Raising a lower bound a few operators at a time: three C–H σ bonds of the molecule C=CC=NC

The molecule C₄H₇N (SMILES C=CC=NC, with its heavy atoms numbered from the left). Bond lengths in Å: C5–H10, C5–H12 1.09; C5–H11 1.10. We keep 6 electrons in 6 localized RHF/6-31G* orbitals, and freeze the other 32. Filled in the mean field: 1 = σ(C5–H11), 2 = σ(C5–H10), 3 = σ(C5–H12). Empty: 4 = σ*(C5–H11), 5 = σ*(C5–H10), 6 = σ*(C5–H12).

Let a_p and b_p remove an up and a down electron from orbital p, and E_pq = a_p†a_q + b_p†b_q. Then H = Σ h_pq E_pq + ½ Σ (pq|rs) (E_pq E_rs − δ_qr E_ps) is defined by these rounded integrals, with h_pq = h_qp and (pq|rs) = (qp|rs) = (rs|pq). Any others are set to zero. That can drop small repulsion integrals, apart from their mean field, which we add to h. With that and the rounding, this H is only a model of the active space. Energies are in millihartree.
h11 = −2940, h22 = −2945, h33 = −2945, h44 = −2093, h55 = −2088, h66 = −2088, h12 = −141, h13 = −141, h14 = −346, h15 = −29, h16 = −29, h23 = −147, h24 = −28, h25 = −345, h26 = −40, h34 = −28, h35 = −40, h36 = −345, h45 = 34, h46 = 34, h56 = 40
(11|11) = 693, (11|22) = 403, (11|33) = 403, (11|44) = 633, (11|55) = 412, (11|66) = 412, (22|22) = 692, (22|33) = 408, (22|44) = 416, (22|55) = 634, (22|66) = 416, (33|33) = 692, (33|44) = 416, (33|55) = 416, (33|66) = 634, (44|44) = 628, (44|55) = 424, (44|66) = 424, (55|55) = 631, (55|66) = 423, (66|66) = 631
(12|12) = 16, (13|13) = 16, (14|14) = 156, (15|15) = 20, (16|16) = 20, (23|23) = 17, (24|24) = 20, (25|25) = 156, (26|26) = 20, (34|34) = 20, (35|35) = 20, (36|36) = 156, (45|45) = 21, (46|46) = 21, (56|56) = 21
(11|12) = 19, (11|13) = 19, (11|24) = 28, (11|25) = 94, (11|26) = −14, (11|34) = 28, (11|35) = −14, (11|36) = 94, (11|56) = −24, (22|12) = 19, (22|14) = 94, (22|15) = 29, (22|16) = −15, (22|23) = 21, (22|26) = 11, (22|34) = −14, (22|35) = 28, (22|36) = 94, (22|46) = −26, (33|13) = 19, (33|14) = 94, (33|15) = −15, (33|16) = 29, (33|23) = 21, (33|24) = −14, (33|25) = 94, (33|26) = 28, (33|35) = 11, (33|45) = −26, (44|12) = 12, (44|13) = 12, (44|24) = 20, (44|25) = 101, (44|34) = 20, (44|36) = 101, (44|56) = −17, (55|12) = 12, (55|14) = 100, (55|15) = 21, (55|23) = 14, (55|25) = −10, (55|35) = 20, (55|36) = 100, (55|46) = −19, (66|13) = 12, (66|14) = 100, (66|16) = 21, (66|23) = 14, (66|25) = 100, (66|26) = 20, (66|36) = −10, (66|45) = −19
(12|15) = 15, (12|24) = 15, (12|45) = 14, (13|16) = 15, (13|34) = 15, (13|46) = 14, (14|25) = 41, (14|36) = 41, (15|24) = 14, (15|45) = 18, (16|34) = 14, (16|46) = 18, (23|26) = 16, (23|35) = 16, (23|56) = 15, (24|45) = 18, (25|36) = 41, (26|35) = 15, (26|56) = 18, (34|46) = 18, (35|56) = 18

E₀ is the lowest energy of this finite-basis H for 6 electrons with total spin 0. ⟨H⟩ is linear in the moments γ_pq = ⟨E_pq⟩ and Γ(pq|rs) = ⟨E_pq E_rs⟩ − δ_qr γ_ps, the spin-free one- and two-electron reduced density matrices (RDMs). As H is real, we can take the state to be real, with γ_pq = γ_qp and Γ(pq|rs) = Γ(rs|pq) = Γ(qp|sr). Minimizing ⟨H⟩ over all values of the moments that meet a chosen set of necessary conditions is a semidefinite program, and gives a lower bound (the variational 2-RDM method, or bootstrap).

Our operators are the excitations E_pq, the triplet excitations M_pq = √6 b_p†a_q, the singlet pairs S_pq = b_q a_p + b_p a_q, the triplet pairs T_pq = √6 a_q a_p, the hole pairs S† and T†, and c_p = √2 a_p and c†. The square roots only clear fractions. Averaging a state over all directions of its spin leaves γ and Γ unchanged, so we always do so, for trial states too. Then γ and Γ determine the averages of our operators' products. Normal ordering gives
⟨E_pq†E_rs⟩ = δ_pr γ_qs + Γ(qp|rs)
⟨M_pq†M_rs⟩ = 3δ_pr γ_qs − Γ(qp|rs) − 2Γ(qs|rp)
⟨S_pq†S_rs⟩ = Γ(pr|qs) + Γ(ps|qr)
⟨T_pq†T_rs⟩ = Γ(pr|qs) − Γ(ps|qr)
For holes, add 2δ_pq w_rs + 2δ_rs w_pq − δ_ps w_rq − δ_rq w_ps to each Γ(pq|rs), where w = δ − γ.

The N-representability conditions that we impose are:
- Sum rules, two for the number of electrons and one for the total spin: Σ γ_pp = 6, Σ_r Γ(pq|rr) = 5γ_pq and Σ_r Γ(pr|rq) = −γ_pq.
- Box bounds: 0 ≤ γ_pp ≤ 2, 0 ≤ Γ(pp|qq) ≤ 4, and any other γ is within ±1 and Γ within ±2.
- ⟨A†A⟩ ≥ 0 for each single operator A above.
- The square O†O has ⟨O†O⟩ ≥ 0 for every real combination O of the operators in a chosen basis, so that their moment matrix ⟨A†B⟩ is positive semidefinite. It has a block for each type of operator, and the constant 1 counts as type E. Complete blocks give the P (S, T), Q (S†, T†) and G (E, M) conditions.

This H is small enough to diagonalize, so we do that first. To make a trial state, we take the main kets of the exact lowest state, and optimize and round their amplitudes. This trial state, which we don't normalize, gives an upper bound. In its kets, pq creates the singlet pair a_p†b_q† + a_q†b_p†, and pp creates a_p†b_p†.
ψ = 500|11 22 33⟩ − 45|11 22 66⟩ − 45|11 33 55⟩ − 44|22 33 44⟩ + 6|11 23 56⟩ + 6|12 33 45⟩ + 6|13 22 46⟩ − 4|11 22 44⟩ − 4|11 22 55⟩ − 4|11 33 44⟩ − 4|11 33 66⟩ + 4|11 55 66⟩ − 4|14 22 36⟩ − 4|14 25 33⟩ − 4|22 33 55⟩ − 4|22 33 66⟩ + 4|22 44 66⟩ + 4|33 44 55⟩ − 3|11 25 36⟩ − 2|11 23 55⟩ − 2|11 23 66⟩ − 2|12 33 55⟩ − 2|13 22 66⟩
Its energy is U ≈ −10874.449, and its correlation energy, counted from its first ket, is 49. The orbitals hold 1.98, 1.98, 1.98, 0.02, 0.02 and 0.02 electrons. By the gap we mean U minus the lower bound, and by a gain or loss a rise or fall of the lower bound. We also solve with complete blocks beforehand, and use that bound and E₀ to judge our progress and decide when to stop.

We start from 93 operators, and add 7 by a quick search that, after each solve, takes the candidate with the highest estimated gain per operator. That gives this basis:
Complete blocks: c, c†
Block E: all but E13, E23, E31, E32, E43, E46, E53, E56, E61, E62 and E65
Block M: all but M13, M16, M23, M26, M31, M34, M35, M43, M46, M53, M56, M61, M62 and M64
Block S: all but S13, S16, S23, S26, S34, S35, S46 and S56
Block S†: all but S13†, S16†, S23†, S26†, S34†, S35†, S46† and S56†
Block T: T12, T14, T15, T24, T25, T36, T45
Block T†: T12†, T14†, T15†, T24†, T25†, T36†, T45†
The bound is then −10949.5.

At each step we look for single operators or small groups that would rule out the current minimizer, and shortlist them, mainly by cheap estimates that use ψ. We try each candidate by solving again, and keep the one that raises the bound most per operator. Those that we show or work through are picked afterwards: the winner, and a sample that favours large gains and violations. Choices are made before rounding, and ties or very near ties are broken arbitrarily. Gains, losses and computed bounds follow from the rounded gaps, so a very small gain or loss shows as zero. Moments, matrix entries, weights and other diagnostics are each rounded from unrounded values, so they can disagree in the last digits, or show as zero when small. Numbers are computed in floating point unless they are called proved. Proved bounds are rounded outwards, and the windows between them come from the printed numbers, as do percentages. By the minimizer we mean the optimal moments, taken near their analytic centre if they aren't unique.

In tables, O combines the new operators, and perhaps some already in the basis, so that its square has a negative average at the minimizer.

Steps 1 to 3, showing only what we keep:
step | gap | add | O | ⟨O†O⟩ | in ψ | gain
1 | 75.1 | E31 | E31 − E55 | −3.9 | 0.05 | 56.8
2 | 18.33 | E32 | E32 + 0.9 E12 | −0.11 | 0.033 | 3.58
3 | 14.75 | E65 | E45 − E65 | −0.12 | 0.038 | 4.29

The dual solution is a certificate: it writes ⟨H⟩ as the bound plus nonnegative terms, such as weighted squares. A term's slack is its value in ψ, so the slacks add up to the gap and show where the bound, or ψ, falls short. In a tight certificate, an operator's square can therefore have a large weight only if the operator nearly annihilates ψ. A certificate's split into squares isn't unique, so squares that we quote in different places can come from different splits. If a square averages to −v at the minimizer, forcing it up to zero should raise the bound by about kv²/2, where k is its stiffness. A new operator often gains more than that, since it allows other squares too. One extra solve gives the stiffness of every square: 1/k = gᵀ(∇²Φ)⁻¹g, where g is the gradient of that average with respect to the independent moments, and Φ = −μ Σ log det is the interior-point solver's barrier, summed over the blocks and scalar inequalities, at the central path's point with μ = gap/200.

Step 4. The gap is 10.46. We try 24 candidates, and show 6.
Terms with most slack, taking at most one from each block: the square of E31 + 0.44 E32 + 0.34 E64 − 0.29 E44 + … with weight 86 has 2.0; the square of S33† + 0.6 S11† + 0.57 S22† − 0.27 S36† + … with weight 56 has 0.8.
The off-diagonal moments that lower the minimizer's energy most, relative to ψ, are Γ(36|36) = −0.22 (−0.18 in ψ; coefficient 156 in ⟨H⟩, counting every term with this moment), γ13 = 0.021 (0.001 in ψ; coefficient −282 in ⟨H⟩), Γ(14|14) = −0.202 (−0.174 in ψ; coefficient 156 in ⟨H⟩) and Γ(25|25) = −0.201 (−0.178 in ψ; coefficient 156 in ⟨H⟩).
add | lowest eigenvector of the enlarged matrix | eigenvalue −v | eigenvector's square in ψ | k | kv²/2 | gain
E13 | 0.7 E13 − 0.4 E44 + 0.3 E33 − 0.2 E11 + … | −0.030 | 0.016 | 270 | 0.12 | 2.07
M31 | 0.7 M33 − 0.6 M31 − 0.4 M11 − 0.1 M44 + … | −0.073 | 0.021 | 210 | 0.56 | 1.01
S34 | 0.7 S14 − 0.6 S34 + 0.3 S44 + 0.2 S36 + … | −0.014 | 0.0070 | 1500 | 0.15 | 0.35
S35 | 0.5 S35 − 0.5 S25 + 0.5 S45 − 0.3 S24 + … | −0.0094 | 0.0080 | 1800 | 0.08 | 0.18
S46 | 0.7 S46 + 0.7 S44 + 0.2 S66 − 0.08 S55 + … | −0.045 | 0.0038 | 380 | 0.38 | 0.55
T34† | 0.7 T14† − 0.5 T36† + 0.4 T34† + 0.1 T24† + … | −0.020 | 0.011 | 1800 | 0.36 | 0.77
We keep E13, which moves an electron from σ(C5–H12) to σ(C5–H11). Since E13 puts an electron into the nearly full σ(C5–H11), it nearly annihilates ψ, and its square averages to only 0.019 there. The new certificate has E13 in the square of E33 + 0.96 E66 + 0.42 E13 − 3.31 + …, with weight 159.

Step 5. The gap is 8.39. We try 24 candidates, and show 7.
(a) The minimizer has Γ(25|35) = 0.06 (0.01 in ψ; coefficient 0 in ⟨H⟩). For A = E35, B = E25, C = E52 and D = E53,
⟨A†A⟩ = γ55 + Γ(35|53) = 0.00307
⟨A†B⟩ = Γ(25|53) = −0.00605, ⟨B†B⟩ = γ55 + Γ(25|52) = 0.0238
⟨A†C⟩ = Γ(25|35) = 0.0566, ⟨B†C⟩ = Γ(25|25) = −0.2036, ⟨C†C⟩ = γ22 + Γ(25|52) = 1.977
⟨A†D⟩ = Γ(35|35) = −0.0535, ⟨B†D⟩ = Γ(25|35) = 0.057, ⟨C†D⟩ = γ23 + Γ(25|53) = 0.004, ⟨D†D⟩ = γ33 + Γ(35|53) = 1.95
So O = A − 0.65B − 0.1C + 0.05D has ⟨O†O⟩ = −0.0012, against 0.0072 in ψ.
Adding E53 would give the enlarged matrix the lowest eigenvalue −0.0042, whose eigenvector's square has stiffness 21000, which suggests a gain of 0.19. It gains 0.39.
(b) The minimizer has Γ(23|63) = −0.023 (0.000 in ψ; coefficient 0 in ⟨H⟩). For A = M36, B = M23 and C = M63,
⟨A†A⟩ = 3γ66 − 2Γ(33|66) − Γ(36|63) = 0.071
⟨A†B⟩ = −3Γ(23|63) = 0.070, ⟨B†B⟩ = 3γ33 − 2Γ(22|33) − Γ(23|32) = 0.06
⟨A†C⟩ = −3Γ(36|36) = 0.62, ⟨B†C⟩ = −Γ(23|36) − 2Γ(26|33) = −0.02, ⟨C†C⟩ = 3γ33 − 2Γ(33|66) − Γ(36|63) = 5.92
So O = A − 0.7B − 0.1C has ⟨O†O⟩ = −0.065, against 0.028 in ψ.
Adding M23 would give eigenvalue −0.059 and stiffness 30, so we expect 0.05. It gains 0.36.
Gains from other candidates: M16 → 0.28; S34 → 0.11; S46 → 0.18; S13† → 0.32; T35 → 0.21.
We keep E53, which moves an electron from σ(C5–H12) to σ*(C5–H10).

Step 6. The gap is 8.00. We try 24 candidates, and show 7.
The minimizer has γ23 = 0.009 (0.002 in ψ; coefficient −294 in ⟨H⟩) and Γ(11|33) = 3.908 (3.928 in ψ). For A = T13†, B = T14† and C = T12†,
⟨A†A⟩ = 6 − 3γ11 − 3γ33 + Γ(11|33) − Γ(13|31) = 0.002
⟨A†B⟩ = −3γ34 + Γ(11|34) − Γ(13|41) = −0.005, ⟨B†B⟩ = 6 − 3γ11 − 3γ44 + Γ(11|44) − Γ(14|41) = 0.001
⟨A†C⟩ = −3γ23 + Γ(11|23) − Γ(12|31) = −0.007, ⟨B†C⟩ = −3γ24 + Γ(11|24) − Γ(12|41) = −0.001, ⟨C†C⟩ = 6 − 3γ11 − 3γ22 + Γ(11|22) − Γ(12|21) = 0.007
So O = A + 0.8B + 0.6C has ⟨O†O⟩ = −0.012, against 0.0027 in ψ.
Adding T13† would give eigenvalue −0.0082 and stiffness 1100, so we expect 0.04. It gains 0.09.
Other candidates:
add | eigenvector | −v | in ψ | k | kv²/2 | gain
E62 | 0.7 E26 + 0.5 E35 + 0.3 E25 + 0.04 E62 + … | −0.0027 | 0.0033 | 23000 | 0.08 | 0.22
M16 | 0.7 M16 + 0.4 M36 + 0.4 M14 + 0.2 M15 + … | −0.042 | 0.0035 | 200 | 0.18 | 0.25
M23 | 0.7 M36 − 0.6 M23 + 0.3 M22 − 0.2 M55 + … | −0.047 | 0.019 | 38 | 0.04 | 0.34
M35 | 0.7 M35 + 0.5 M25 + 0.3 M15 − 0.3 M33 + … | −0.037 | 0.0041 | 350 | 0.24 | 0.45
S13† | 0.7 S13† + 0.5 S33† + 0.4 S11† + 0.1 S12† + … | −0.029 | 0.0027 | 360 | 0.15 | 0.30
T56 | 0.7 T56 − 0.7 T45 − 0.1 T36 − 0.1 T14 + … | −0.019 | 0.0006 | 530 | 0.10 | 0.10
We keep M35, which moves an electron from σ*(C5–H10) to σ(C5–H12) and flips its spin. Since M35 puts an electron into the nearly full σ(C5–H12), it nearly annihilates ψ, and its square averages to only 0.0027 there. The new certificate has M35 in the square of M25 + 0.67 M35 + 0.48 M15 + 0.28 M11 + …, with weight 15, and its cross terms with M35 supply −5.9 of the coefficient −28 of Γ(11|35) in ⟨H⟩.

Step 7. The gap is 7.55. We try 24 candidates, and show 11.
Slack in each block or other part of the certificate, leaving out any that rounds to zero: E 4.8, M 1.5, S 0.6, S† 0.6, T† 0.1.
Terms with most slack: the square of E66 + 0.99 E22 + 0.92 E33 − 3.83 + … with weight 89 has 1.1; the square of M22 + 0.9 M55 − 0.48 M33 + 0.43 M25 + … with weight 38 has 0.5; the square of S33† + 0.84 S22† + 0.64 S11† + 0.23 S25† + … with weight 38 has 0.5.
(a) The minimizer has Γ(23|63) = −0.028 (0.000 in ψ; coefficient 0 in ⟨H⟩), γ33 = 1.976, γ66 = 0.023, Γ(23|32) = −1.957, Γ(23|36) = −0.01, Γ(36|36) = −0.20 and Γ(36|63) = 0.000. For O = E36 + 0.8 E23 + 0.1 E63,
⟨O†O⟩ = [γ66 + Γ(36|63)] + 0.64[γ33 + Γ(23|32)] + 0.01[γ33 + Γ(36|63)] + 1.6Γ(23|63) + 0.2Γ(36|36) + 0.16Γ(23|36) = 0.023 + 0.012 + 0.020 − 0.045 − 0.040 − 0.002 = −0.032, against 0.015 in ψ.
Adding E23 would give eigenvalue −0.030 and stiffness 96, so we expect 0.04. It gains 0.70.
(b) The minimizer has Γ(23|63) = −0.028 (0.000 in ψ; coefficient 0 in ⟨H⟩). For A = M36, B = M23 and C = M63,
⟨A†A⟩ = 3γ66 − 2Γ(33|66) − Γ(36|63) = 0.07
⟨A†B⟩ = −3Γ(23|63) = 0.083, ⟨B†B⟩ = 3γ33 − 2Γ(22|33) − Γ(23|32) = 0.06
⟨A†C⟩ = −3Γ(36|36) = 0.60, ⟨B†C⟩ = −Γ(23|36) − 2Γ(26|33) = −0.02, ⟨C†C⟩ = 3γ33 − 2Γ(33|66) − Γ(36|63) = 5.93
So O = A − 0.8B − 0.1C has ⟨O†O⟩ = −0.088, against 0.036 in ψ.
Adding M23 would give eigenvalue −0.070 and stiffness 25, so we expect 0.06. It gains 0.24.
Gains from other candidates: E43 → 0.18; E61 → 0.18; E62 → 0.22; M16 → 0.33; M26 → 0.21; S46 → 0.19; S13† → 0.34; S26† → 0.18; T26† → 0.06.
We keep E23, which moves an electron from σ(C5–H12) to σ(C5–H10).

Step 8. The gap is 6.85. We try 29 candidates, and show 10.
Off the diagonal, the energy is lowered most by Γ(36|36) = −0.198 (−0.178 in ψ; coefficient 156 in ⟨H⟩), Γ(25|25) = −0.198 (−0.178 in ψ; coefficient 156 in ⟨H⟩), Γ(14|14) = −0.194 (−0.174 in ψ; coefficient 156 in ⟨H⟩) and γ13 = 0.005 (0.001 in ψ; coefficient −282 in ⟨H⟩).
The minimizer has Γ(46|66) = −0.011 (0.000 in ψ; coefficient 0 in ⟨H⟩) and Γ(66|66) = 0.022 (0.016 in ψ). For A = M66 and B = M64,
⟨A†A⟩ = 3γ66 − 3Γ(66|66) = 0.001
⟨A†B⟩ = 3γ46 − 3Γ(46|66) = 0.038, ⟨B†B⟩ = 3γ44 − 2Γ(44|66) − Γ(46|64) = 0.06
So O = A − 0.5B has ⟨O†O⟩ = −0.022, against 0.019 in ψ.
Adding M64 would give eigenvalue −0.025 and stiffness 150, so we expect 0.05. It gains 0.12.
Other candidates:
add | eigenvector | −v | in ψ | k | kv²/2 | gain
E43 | 0.8 E34 + 0.5 E16 + 0.3 E36 + 0.03 E43 + … | −0.0024 | 0.0030 | 25000 | 0.07 | 0.19
E46 | 0.6 E46 + 0.4 E13 − 0.4 E14 − 0.3 E64 + … | −0.013 | 0.0045 | 230 | 0.02 | 0.80
E56 | 0.6 E56 + 0.4 E14 − 0.4 E65 + 0.3 E23 + … | −0.013 | 0.0072 | 220 | 0.02 | 0.72
E61 | 0.7 E16 + 0.6 E34 + 0.3 E14 + 0.03 E61 + … | −0.0019 | 0.0027 | 34000 | 0.06 | 0.16
M16 | 0.7 M16 + 0.5 M36 + 0.2 M14 + 0.2 M24 + … | −0.047 | 0.0033 | 210 | 0.23 | 0.32
M34 | 0.7 M34 + 0.3 M14 − 0.3 M66 − 0.3 M25 + … | −0.040 | 0.0041 | 160 | 0.13 | 0.23
M46 | 0.5 M66 − 0.5 M46 − 0.4 M14 − 0.3 M55 + … | −0.029 | 0.018 | 20 | 0.01 | 0.15
S13† | 0.7 S13† + 0.6 S33† + 0.3 S11† + 0.2 S12† + … | −0.031 | 0.0026 | 380 | 0.18 | 0.26
S26† | 0.7 S14† − 0.4 S26† + 0.4 S25† + 0.3 S11† + … | −0.0059 | 0.0054 | 2200 | 0.04 | 0.08
We keep E46, which moves an electron from σ*(C5–H12) to σ*(C5–H11). The new certificate has E46 in the square of E13 + 0.92 E55 + 0.78 E46 − 3.36 + …, with weight 37.

Step 9. The gap is 6.05. We try 24 candidates, and show 12.
(a) The minimizer has Γ(24|65) = −0.013 (0.000 in ψ; coefficient 0 in ⟨H⟩) and γ34 = −0.012 (0.000 in ψ; coefficient −56 in ⟨H⟩). For A = E24, B = E56 and C = E23,
⟨A†A⟩ = γ44 + Γ(24|42) = 0.003
⟨A†B⟩ = Γ(24|65) = −0.013, ⟨B†B⟩ = γ66 + Γ(56|65) = 0.020
⟨A†C⟩ = γ34 + Γ(23|42) = −0.002, ⟨B†C⟩ = Γ(23|65) = −0.018, ⟨C†C⟩ = γ33 + Γ(23|32) = 0.021
So O = A + 0.8B + 0.6C has ⟨O†O⟩ = −0.017, against 0.0083 in ψ.
Adding E56 would give eigenvalue −0.017 and stiffness 87, so we expect 0.01. It gains 0.71.
(b) The minimizer has Γ(13|66) = 0.015 (0.002 in ψ; coefficient 24 in ⟨H⟩) and Γ(11|66) = 0.042 (0.035 in ψ). For A = M16 and B = M36,
⟨A†A⟩ = 3γ66 − 2Γ(11|66) − Γ(16|61) = 0.002
⟨A†B⟩ = −2Γ(13|66) − Γ(16|63) = −0.029, ⟨B†B⟩ = 3γ66 − 2Γ(33|66) − Γ(36|63) = 0.06
So O = A + 0.4B has ⟨O†O⟩ = −0.012, against 0.0093 in ψ.
Adding M16 would give eigenvalue −0.038 and stiffness 180, so we expect 0.13. It gains 0.23.
(c) The minimizer has Γ(13|33) = −0.007 (0.000 in ψ; coefficient 38 in ⟨H⟩) and γ13 = 0.005 (0.001 in ψ; coefficient −282 in ⟨H⟩). For A = S13†, B = S33† and C = S66†,
⟨A†A⟩ = 2 − γ11 − γ33 + Γ(11|33) + Γ(13|31) = 0.000
⟨A†B⟩ = −2γ13 + 2Γ(13|33) = −0.024, ⟨B†B⟩ = 4 − 4γ33 + 2Γ(33|33) = 0.041
⟨A†C⟩ = 2Γ(16|36) = 0.00, ⟨B†C⟩ = 2Γ(36|36) = −0.39, ⟨C†C⟩ = 4 − 4γ66 + 2Γ(66|66) = 3.96
So O = A + 0.9B + 0.1C has ⟨O†O⟩ = −0.041, against 0.0047 in ψ.
Adding S13† would give eigenvalue −0.032 and stiffness 400, so we expect 0.20. It gains 0.26.
Gains from other candidates: M26 → 0.15; M34 → 0.19; M46 → 0.10; M64 → 0.07; S34 → 0.08; S46 → 0.11; S56 → 0.09; T56 → 0.05; T23† → 0.04.
We keep E56, which moves an electron from σ*(C5–H12) to σ*(C5–H10). The new certificate has E56 in the square of E32 − 0.96 E23 − 0.85 E56 + 0.82 E22 + …, with weight 33.

Step 10. The gap is 5.34. We try 24 candidates, and show 8.
Slack by part: E 3.8, M 1.1, S 0.2, S† 0.2.
Terms with most slack: the square of E33 + 0.9 E66 + 0.66 E22 − 3.31 + … with weight 192 has 0.8; the square of M55 + M22 − 0.89 M14 − 0.7 M36 + … with weight 45 has 0.37.
add | eigenvector | −v | in ψ | k | kv²/2 | gain
M13 | 0.5 M11 − 0.5 M13 + 0.4 M33 − 0.3 M22 + … | −0.021 | 0.018 | 420 | 0.09 | 0.14
M16 | 0.7 M16 + 0.5 M36 + 0.4 M14 + 0.2 M15 + … | −0.043 | 0.0023 | 190 | 0.18 | 0.24
M34 | 0.7 M34 + 0.5 M14 + 0.4 M36 − 0.2 M25 + … | −0.037 | 0.0024 | 170 | 0.12 | 0.20
S46 | 0.7 S46 + 0.6 S44 + 0.4 S66 + 0.2 S45 + … | −0.025 | 0.0019 | 300 | 0.09 | 0.16
S13† | 0.7 S13† + 0.5 S33† + 0.4 S11† + 0.1 S12† + … | −0.031 | 0.0024 | 400 | 0.19 | 0.23
S16† | 0.6 S14† − 0.5 S16† + 0.5 S36† + 0.2 S12† + … | −0.0095 | 0.0065 | 1200 | 0.05 | 0.09
T16 | T36 − 0.2 T16 + 0.1 T25 + 0.07 T14 + … | −0.0020 | 0.0036 | 6500 | 0.01 | 0.02
T56 | 0.7 T56 − 0.7 T45 − 0.2 T14 + 0.1 T25 + … | −0.015 | 0.0007 | 490 | 0.06 | 0.07
We keep M16, which moves an electron from σ*(C5–H12) to σ(C5–H11) and flips its spin.

Step 11. The gap is 5.10. We try 24 candidates, and show 7.
Off the diagonal, the energy is lowered most by Γ(14|14) = −0.193 (−0.174 in ψ; coefficient 156 in ⟨H⟩), Γ(36|36) = −0.196 (−0.178 in ψ; coefficient 156 in ⟨H⟩) and Γ(25|25) = −0.194 (−0.178 in ψ; coefficient 156 in ⟨H⟩).
add | eigenvector | −v | in ψ | k | kv²/2 | gain
E61 | 0.6 E36 + 0.5 E14 − 0.5 E16 − 0.03 E61 + … | −0.0013 | 0.0017 | 48000 | 0.04 | 0.14
M26 | 0.7 M26 + 0.5 M24 + 0.3 M25 + 0.3 M36 + … | −0.024 | 0.0025 | 370 | 0.11 | 0.11
M34 | 0.7 M34 + 0.6 M14 + 0.4 M36 + 0.1 M35 + … | −0.042 | 0.0037 | 140 | 0.12 | 0.18
M64 | 0.5 M44 − 0.5 M22 − 0.4 M33 − 0.4 M64 + … | −0.0088 | 0.011 | 910 | 0.04 | 0.07
S26 | 0.8 S44 + 0.4 S36 − 0.4 S26 + 0.2 S25 + … | −0.0033 | 0.0040 | 2100 | 0.01 | 0.03
S13† | 0.7 S13† + 0.7 S11† + 0.1 S33† + 0.1 S22† + … | −0.023 | 0.0024 | 320 | 0.08 | 0.10
S34† | 0.6 S14† + 0.6 S36† − 0.5 S34† − 0.2 S22† + … | −0.0069 | 0.0056 | 1300 | 0.03 | 0.06
We keep M34, which moves an electron from σ*(C5–H11) to σ(C5–H12) and flips its spin. The new certificate has M34 in the square of M55 + 0.84 M22 + 0.7 M33 − 0.53 M35 − 0.38 M34 + …, with weight 12, and its cross terms with M34 supply −9.4 of the coefficient −52 of Γ(33|45) in ⟨H⟩.

Step 12. The gap is 4.92. We try 26 candidates, and show 6.
add | eigenvector | −v | in ψ | k | kv²/2 | gain
E43 | 0.7 E34 − 0.4 E14 + 0.4 E16 + 0.024 E43 + … | −0.0011 | 0.0020 | 46000 | 0.03 | 0.08
E43, E61 | 0.6 E34 + 0.5 E16 − 0.4 E14 − 0.4 E36 + … | −0.0017 | 0.0021 | 51000 | 0.07 | 0.21
S56 | 0.7 S56 + 0.6 S45 + 0.2 S55 + 0.1 S66 + … | −0.014 | 0.0009 | 950 | 0.09 | 0.09
S23† | 0.7 S23† + 0.5 S11† + 0.5 S33† + 0.1 S14† + … | −0.0067 | 0.0019 | 660 | 0.01 | 0.02
S35† | 0.7 S11† + 0.6 S33† + 0.2 S22† + 0.2 S35† + … | −0.00073 | 0.0025 | 13000 | <0.01 | 0.01
T56 | 0.7 T56 − 0.5 T45 − 0.4 T14 + 0.4 T25 + … | −0.0030 | 0.0017 | 1300 | 0.01 | 0.01
We keep E43 and E61.

With 13 operators added, the bound is −10879.16 and the gap is 4.71. We stop here, because little is left to gain in this way.

To judge what completing one block would gain, we can add up kv²/2 over the negative eigenvectors that it would have at the last minimizer:
block | lowest eigenvalue | Σ kv²/2 | gain
E | −0.0011 | 0.02 | 0.07
M | −0.027 | 0.22 | 0.37
S | −0.015 | 0.15 | 0.30
S† | −0.011 | 0.09 | 0.11
T | −0.0032 | 0.01 | 0.06
T† | −0.00078 | <0.01 | 0.02
Completing every block, which gives all of P, Q and G, would leave a gap of 4.11. Adding the T1 and T2 conditions as well, ⟨O†O + OO†⟩ ≥ 0 for every cubic O, would leave 0.501.

The sum-of-squares certificate for the conditions that we chose, rounded to rational numbers and verified in exact arithmetic, proves E₀ ≥ −10879.17. These are some of its main squares:
weight | operator | slack
412 | E14 + 0.14 E36 + 0.14 E25 − 0.43 + … | 0.20
398 | E22 + 0.95 E55 + 0.5 E33 − 3 + … | 0.50
381 | E36 + 0.13 E25 + 0.1 E63 + 0.12 + … | 0.18
374 | E25 + 0.1 E52 + 0.09 E33 − 0.18 + … | 0.14
283 | E33 + 0.95 E66 + 0.19 E13 − 2 + … | 0.51
85 | M25 + 0.27 M55 + 0.25 M36 + 0.24 M22 + … | 0.13
The sum E22 + E55 counts the electrons in σ(C5–H10) and σ*(C5–H10) together, and that number fluctuates much less than its parts: its variance is 0.0011 in ψ, against 0.034 for E22 alone.
To see why E36 and E63 go together, note that E36|11 22 66⟩ = E63|11 22 33⟩. These kets have amplitudes −45 and 500 in ψ, so they cancel in E36 + 0.09 E63. Its square averages to 0.0028 in ψ, against 0.019 for E36 alone.
Note that E25|11 33 55⟩ = E52|11 22 33⟩. These kets have amplitudes −45 and 500 in ψ, so they cancel in E25 + 0.09 E52. Its square averages to 0.0028 in ψ, against 0.019 for E25 alone.

With the trial state, we have proved −10879.17 ≤ E₀ ≤ −10874.44, a window of 4.73, or 10% of ψ's correlation energy. Our earlier diagonalization gave E₀ ≈ −10874.92, so the lower bound is off by 4.25 and the upper by 0.48.